Ground-state phase diagram of the hard-core lattice gas on the centred rectangular lattice

The infinite centred rectangular lattice consists of the integer points (x, y) with x + y even, with metric R² = x² + 2y². Each site has an occupation n = 0 or 1, and H = Σ V nᵢnⱼ − Σ μ nᵢ, counting each pair once, with couplings labelled by symmetry class. No two particles may form a pair of class 1 or 2.

class | R² | example | pairs per site
1 | 3 | (0,0) to (1,1) | 2
2 | 4 | (0,0) to (2,0) | 1
3 | 8 | (0,0) to (0,2) | 1
5 | 12 | (0,0) to (2,2) | 2
6 | 16 | (0,0) to (4,0) | 1

Bound the ground-state energy per site, E₀, for all real V₃, V₅, V₆ and μ.

With spatial averages θ = ⟨n⟩ and P = ⟨nᵢnⱼ⟩, the energy per site is E = −μθ + V₃P₃ + 2V₅P₅ + V₆P₆. An inequality that holds in every state of a small cluster can be averaged over all the cluster's symmetry images. That makes it a linear constraint on these moments in any configuration, periodic or not. Below, a, b, c, … are the values on a cluster's sites, in order, and brackets give the classes of their pairs.

On the pair a (0,0), b (4,0) [in class 6], L₁ = ⟨b(1−a)⟩ = θ − P₆ ≥ 0.
On the right triangle a (0,0), b (2,0), c (0,2) [ab excluded; ac in class 3; bc in 5], the integer N = a+b−c has ⟨N⟩ = θ and ⟨N²⟩ = 3θ − 2P₃ − 2P₅, so N(N−1) ≥ 0 gives L₂ = θ − P₃ − P₅ ≥ 0.
On a (−2,0), b (0,0), c (2,0), d (0,2) [ab, bc excluded; bd in 3; ad, cd in 5; ac in 6], N = a+b+c−d has ⟨N⟩ = 2θ and ⟨N²⟩ = 4θ − 2P₃ − 4P₅ + 2P₆, so N(N−1) ≥ 0 gives L₃ = θ − P₃ − 2P₅ + P₆ ≥ 0.
On a (0,0), b (2,0), c (−1,1), d (1,1), e (3,1), f (0,2), g (2,2), add these lines, whose means follow the arrows:
  −(a + b + d + f + g) → −5θ
  af + bg → 2P₃
  ag + bf → 2P₅
  −ce → −P₆
Over 19 allowed states the least sum is −1, so L₄ = 1 − 5θ + 2P₃ + 2P₅ − P₆ ≥ 0.

These, with the obvious P₃ ≥ 0, P₅ ≥ 0 and P₆ ≥ 0, enclose a polytope with 7 vertices. As E is linear, its least value at a vertex bounds E₀ from below.

vertex | k with Lₖ = 0 | θ | P₃ | P₅ | P₆ | E
I | 1, 2, 3 | 0 | 0 | 0 | 0 | 0
II | 2, 3, 4 | 1/3 | 1/3 | 0 | 0 | (V₃ − μ)/3
III | 1, 2, 4 | 1/4 | 1/4 | 0 | 1/4 | (V₃ + V₆ − μ)/4
IV | 1, 2, 3, 4 | 1/4 | 0 | 1/4 | 1/4 | (2V₅ + V₆ − μ)/4
V | 3, 4 | 1/4 | 0 | 1/8 | 0 | (V₅ − μ)/4
VI | 4 | 1/5 | 0 | 0 | 0 | −μ/5
VII | 1, 4 | 1/6 | 0 | 0 | 1/6 | (V₆ − μ)/6

Periodic structures realize these:
I: the empty lattice.
II: particles only where x ≡ 0 mod 3 (3-site cell).
III: particles only where x ≡ 0 mod 4 (4-site cell).
IV: particles only at (0,0), with periods (2,2), (2,−2) (4-site cell).
V: particles only where 3x − y ≡ 0 mod 8 (4-site cell).
VI: particles only where 2x + y ≡ 0 mod 5 (5-site cell).
VII: particles only where 3x − y ≡ 0 mod 12 (6-site cell).

As all 7 are realized, the bound is always exact. A realized vertex is a ground state wherever no adjacent vertex (in brackets) is lower, for example:
V: μ ≥ V₅ (I), 4V₃ ≥ 3V₅ + μ (II), V₅ + V₆ ≥ 0 (IV), μ ≥ 5V₅ (VI).
VI: μ ≥ 0 (I), 5V₃ ≥ 2μ (II), 5V₅ ≥ μ (V), 5V₆ + μ ≥ 0 (VII).
VII: μ ≥ V₆ (I), 3V₃ + V₆ ≥ μ (III), 6V₅ + V₆ ≥ μ (IV), 5V₆ + μ ≤ 0 (VI).

The last table starts from the box in which each moment has its own range, and admits the Lₖ by cluster size. It counts the region's vertices and those that a structure realizes. The searches whose results were kept took 0.07 s, with candidate clusters and inequalities already listed.

inequalities | vertices | realized | relative volume
none | 16 | 1 | 2880
up to 2 sites | 12 | 1 | 1440
up to 3 sites | 7 | 1 | 360
up to 4 sites | 7 | 1 | 300
up to 7 sites | 7 | 7 | 1.00